Bounds on the magnetization curve of the spin-1/2 Heisenberg antiferromagnet on a bond-depleted body-centred cubic lattice, J = (1, 1, 1, 1)

Spins 1/2 sit on an infinite body-centred cubic lattice with 3/8 of its bonds removed. Its 3D cell has four sites (A1, A2, B1, B2), and A2(1,0,0) is A2 shifted by (1,0,0) cells. Each cell's ten bonds form four symmetry classes:
class 1, J₁ = 1: A1–A2(1,0,0), A1–A2(1,−1,0) (making chains)
class 2, J₂ = 1: A1–A2, A1–A2(0,−1,0) (making chains)
class 3, J₃ = 1: B1–B2, B1–B2(−1,0,0) (making chains)
class 4, J₄ = 1: A1–B1, A1–B2(−1,0,1), A2–B1(0,1,1), A2–B2 (making chains)
H = Σ J Sᵢ·Sⱼ − h Σ Sᶻᵢ counts each bond once, with ħ = 1. Bound the ground-state energy per site e at every h ≥ 0, and the field h* at which all spins become polarized.

Decimal bounds and ranges are rounded outwards (lower ends down, upper ends up). Gaps come from the rounded bounds.

Let c₁, c₂, c₃, c₄ be the mean of ⟨S·S⟩ over each class, and m that of ⟨Sᶻ⟩, which by site letter is m = (1/2)m(A) + (1/2)m(B). Then e = (1/2)c₁ + (1/2)c₂ + (1/2)c₃ + c₄ − hm. A piece with total spin T has Tᶻ ≤ T, so any rising line under its levels, plotted against T, is an operator inequality in Tᶻ. Averaged over the piece's symmetry copies, it holds for these means in any state. S₁, S₂, … are a piece's spins as listed, and a sum of spins shares its letter with its quantum number.

The bond A1–A2(1,0,0) has levels −3/4, 1/4 at T = 0, 1, so c₁ ≥ max[−3/4, 2m(A) − 3/4].
The bond A1–A2 likewise gives c₂ ≥ max[−3/4, 2m(A) − 3/4].
The bond B1–B2 likewise gives c₃ ≥ max[−3/4, 2m(B) − 3/4].
The bond A1–B1 likewise gives c₄ ≥ max[−3/4, m(A) + m(B) − 3/4].
(a) On the six-arm star {A1, A2, B1, A2(1,0,0), A2(0,−1,0), A2(1,−1,0), B2(−1,0,1)}, K = S₂+…+S₇ and T = S₁+K give S₁·K = (1/2)T(T+1) − (1/2)K(K+1) − 3/8. Its lowest level for each T is −1, −3/2, −2, 3/2 at T = 1/2, 3/2, 5/2, 7/2, and Tᶻ averages to 5m(A) + 2m(B). So
  2c₁ + 2c₂ + 2c₄ ≥ max[−2, (35/2)m(A) + 7m(B) − 43/4].
(b) On the four-arm star {B1, A1, B2, B2(−1,0,0), A2(0,−1,−1)}, K = S₂+S₃+S₄+S₅ and T = S₁+K give S₁·K = (1/2)T(T+1) − (1/2)K(K+1) − 3/8. Its lowest level for each T is −1, −3/2, 1 at T = 1/2, 3/2, 5/2, and Tᶻ averages to 2m(A) + 3m(B). So
  2c₃ + 2c₄ ≥ max[−3/2, 5m(A) + (15/2)m(B) − 21/4].
(c) On the two-arm star {A1, B1, B2(−1,0,1)}, K = S₂+S₃ and T = S₁+K give S₁·K = (1/2)T(T+1) − (1/2)K(K+1) − 3/8. Its lowest level for each T is −1, 1/2 at T = 1/2, 3/2, and Tᶻ averages to m(A) + 2m(B). So
  2c₄ ≥ max[−1, (3/2)m(A) + 3m(B) − 7/4].

Minimizing e under these, with c₁ ≤ 1/4, c₂ ≤ 1/4, c₃ ≤ 1/4, c₄ ≤ 1/4, |m(A)| ≤ 1/2 and |m(B)| ≤ 1/2, gives a broken line:
h | optimal c₁, c₂, c₃, c₄ | optimal m(A), m(B) | e ≥
0 to 7/2 | −9/28, −9/28, −11/28, −5/14 | 3/14, 5/28 | −7/8 − (11/56)h
7/2 to 62/13 | −17/44, −17/44, −3/44, −5/22 | 2/11, 15/44 | −57/88 − (23/88)h
62/13 to 11/2 | −37/76, −37/76, 1/4, −1/38 | 5/38, 1/2 | −59/152 − (6/19)h
above 11/2 | 1/4, 1/4, 1/4, 1/4 | 1/2, 1/2 | 5/8 − (1/2)h
As e is concave in h, and its slope is at least −1/2, only the corners need proof, each by a positive combination of the inequalities:
  h = 0: e = (1/2)(c₁ + c₂ + c₄) + (1/2)(c₃ + c₄) ≥ −1/2 − 3/8 = −7/8
  h = 7/2: e = (1/4)(c₁ − 2m(A)) + (1/4)(c₂ − 2m(A)) + (1/2)(c₃ − 2m(B)) + (3/4)(c₄ − m(A) − m(B)) + (1/4)(c₁ + c₂ + c₄) ≥ −3/16 − 3/16 − 3/8 − 9/16 − 1/4 = −25/16
  h = 62/13: e = (11/26)(c₁ − 2m(A)) + (11/26)(c₂ − 2m(A)) + (1/2)(c₃ − 2m(B)) + (1/13)(c₁ + c₂ + c₄) + (3/13)(4c₄ − 3m(A) − 6m(B)) ≥ −33/104 − 33/104 − 3/8 − 1/13 − 21/26 = −197/104
  h = 11/2: e = (1/4)(−m(B)) + (1/2)(c₁ − 2m(A)) + (1/2)(c₂ − 2m(A)) + (1/2)(c₃ − 2m(B)) + (1/4)(4c₄ − 3m(A) − 6m(B)) ≥ −1/8 − 3/8 − 3/8 − 3/8 − 7/8 = −17/8

Trial states give upper bounds. In the cone state the spins have azimuth 0° at A1, 180° at A2, 180° at B1, 0° at B2, advancing by 0°, 0° and 180° per cell along the axes, and one polar angle θ. So e ≤ −(5/8) sin²θ + (5/8) cos²θ − (1/2)h cos θ, which is least at cos θ = (1/5)h, up to 1.
State 1 has all spins up: c₁ = 1/4, c₂ = 1/4, c₃ = 1/4, c₄ = 1/4 and m = 1/2, so e ≤ 5/8 − (1/2)h.

The pieces are added one at a time below. Gaps are relative to 0.625, the size of the trial energy at h = 0. The last column is what the inequalities allow once e is at most the trial energy, before that is rounded.
h | e ≥ from bonds | with (a) | with (b) | with (c) | e ≤ | gap | m over its saturated value
0 | −1.875 | −1.250 | −0.875 | −0.875 | −0.625 (cone) | 40% | ≤ 0.54
1 | −1.875 | −1.250 | −1.072 | −1.072 | −0.675 (cone) | 64% | ≤ 0.65
2 | −1.875 | −1.375 | −1.268 | −1.268 | −0.825 (cone) | 71% | ≤ 0.75
3 | −1.875 | −1.500 | −1.465 | −1.465 | −1.075 (cone) | 62% | 0.13 to 0.84
4 | −1.875 | −1.725 | −1.725 | −1.694 | −1.425 (cone) | 43% | 0.27 to 0.94
5 | −2.125 | −2.050 | −2.050 | −1.968 | −1.875 (state 1) | 15% | 0.41 to 1.00

Above h = 11/2 the lower bound equals the polarized state's energy, so h* ≤ 11/2. The cone is lower than that state up to h = 5. Small tilts εu, with u = 5, −5, −2, 2 on A1, A2, B1, B2 and reversed with each step along the third axis, do better. As Σ(uᵢ − uⱼ)² is 200, 200, 32 and 196 by class, they change a cell's energy by ε²/2 times hΣSᵢuᵢ² − ΣJSᵢSⱼ(uᵢ − uⱼ)² = 29h − 157, which is negative for h < 157/29. So 5.413 ≤ h* ≤ 5.500.